When does a Dirac level dive? Critical couplings of the softened Coulomb field (r + 0.3)/(r² + 0.3r + 0.09)

In the continuum in three dimensions (ħ = c = 1, unit mass), the radial Dirac equations are G′ + κG/r = (1 + E − V)F and F′ − κF/r = (1 − E + V)G. Here V = −ζf, with f = (r + 0.3)/(r² + 0.3r + 0.09). For κ = −1, 1 and −2, bound the ζ at which the lowest level reaches the lower continuum, E = −1. Errors are relative to that ζ.

Bounds are rounded outwards (lower ones down, upper ones up). Errors come from the printed numbers.

At E = −1, eliminating F leaves the form ∫[(G′ + κG/r)²/(ζf) + (2 − ζf)G²] dr, which is positive until the level dives. Completing the square with any y(r) gives ζ ≥ inf L, where L = (2 + y′ − 2κy/r)/((1 + y²)f). Setting the form to zero for a trial G, with averages in G², gives ζ ≤ (1 + √(1 + PK))/P, with P = ⟨f⟩ and K = ⟨(G′/G + κ/r)²/f⟩. From a simple start, and with coefficients from convex optimization, each step adds the term that does best and can be rounded and proved in interval arithmetic, with near ties going to the shorter formula. A few of the others, picked by rank, are compared with it, using unrounded and uncertified optima. The tables give L at a few radii, the lower bound's error, and the time to round and prove it. Errors are measured from the middle of a validated node count's interval.

Take κ = −1.
1. With y = 0.7, L = (2 + 1.4/r)/(1.49f) ≥ 1.95, tightest at r ≈ 0.41.
2. Adding 1/(1 + r) removes 98% of the error. That gain would be 95% as large with r e^(−0.5r) and 61% with r e^(−5r). With y = 2.08 − 2.075/(1 + r), y′ + 2y/r = 4.16/r − 2.075(2 + r)/(r(1 + r)²) and L ≥ 2.3506, tightest at r ≈ 0.22 and 0.73.
3. Adding r/(1 + r²) removes 38% of the error. That gain would be 50% as large with r e^(−r) and 5.0% with ln(1 + 20r). With y = 2.3 − 2.3/(1 + r) − 0.166r/(1 + r²), y′ + 2y/r = 4.6/r − 2.3(2 + r)/(r(1 + r)²) − 0.166(3 + r²)/(1 + r²)² and L ≥ 2.3543, tightest at r ≈ 0.23 and 1.0.
A node count gives 2.36043 < ζ < 2.36044.
step | L(0.08) | L(0.24) | L(0.48) | L(0.9) | L(2) | error | time
1 | 4.15 | 2.14 | 1.96 | 2.33 | 3.70 | 17% | 10 ms
2 | 2.3941 | 2.3513 | 2.3545 | 2.3538 | 2.521 | 0.42% | 70 ms
3 | 2.3927 | 2.3547 | 2.3603 | 2.3554 | 2.4212 | 0.26% | 0.1 s
G = r e^(−2.5r) has P ≈ 1.63897 and K = ⟨2.5²/f⟩ ≈ 4.46519, so ζ ≤ 2.3699 (0.40%).

Take κ = 1.
1. With y = −0.7, L = (2 + 1.4/r)/(1.49f) ≥ 1.95, tightest at r ≈ 0.41.
2. Adding 1/√r removes 94% of the error. That gain would be 95% as large with r/(0.2 + r). With y = 1.2 − 1.205/√r, y′ − 2y/r = −2.4/r + 3.0125/r^(3/2) and L ≥ 2.769, tightest at r ≈ 0.25 and 0.80.
3. Adding r/(1 + r²) removes 57% of the error. That gain would be 99% as large with r/√(0.25 + r²). With y = 1.9 − 1.478/√r − 0.76r/(1 + r²), y′ − 2y/r = −3.8/r + 3.695/r^(3/2) + 0.76(1 + 3r²)/(1 + r²)² and L ≥ 2.799, tightest at r ≈ 0.19 and 0.62.
A node count gives 2.82172 < ζ < 2.82173.
step | L(0.08) | L(0.23) | L(0.46) | L(0.87) | L(2) | error | time
1 | 4.15 | 2.17 | 1.96 | 2.29 | 3.70 | 31% | 10 ms
2 | 3.214 | 2.772 | 2.795 | 2.774 | 3.392 | 1.9% | 70 ms
3 | 3.014 | 2.806 | 2.812 | 2.822 | 2.818 | 0.81% | 0.1 s
G = r² e^(−3.4r) has P ≈ 1.35886 and K = ⟨(3/r − 3.4)²/f⟩ ≈ 5.29427, so ζ ≤ 2.843 (0.75%). G = r^(7/2) e^(−9.4√r) has P ≈ 1.34210 and K = ⟨(4.5/r − 4.7/√r)²/f⟩ ≈ 5.05935, so ζ ≤ 2.8248 (0.11%).

Take κ = −2.
1. With y = 0.8, L = (2 + 3.2/r)/(1.64f) ≥ 3.12, tightest at r ≈ 0.56.
2. Adding r/(1 + r) removes 97% of the error. That gain would be 97% as large with e^(−r). With y = 0.02 + 1.951r/(1 + r), y′ + 4y/r = 0.08/r + 1.951(5 + 4r)/(1 + r)² and L ≥ 3.4725, tightest at r ≈ 0.29 and 0.87.
A node count gives 3.48154 < ζ < 3.48155.
step | L(0.2) | L(0.36) | L(0.61) | L(1) | L(2) | error | time
1 | 4.17 | 3.30 | 3.13 | 3.39 | 4.48 | 10% | 7 ms
2 | 3.4831 | 3.4749 | 3.4767 | 3.4744 | 3.610 | 0.26% | 40 ms
G = r² e^(−3.5r) has P ≈ 1.38730 and K = ⟨3.5²/f⟩ ≈ 9.94520, so ζ ≤ 3.494 (0.36%). G = r^(7/2) e^(−9.6√r) has P ≈ 1.38285 and K = ⟨(1.5/r − 4.8/√r)²/f⟩ ≈ 9.80735, so ζ ≤ 3.4827 (0.033%).

The local and trial bounds alone prove that κ = −1 dives before κ = 1, and prove that κ = 1 dives before κ = −2.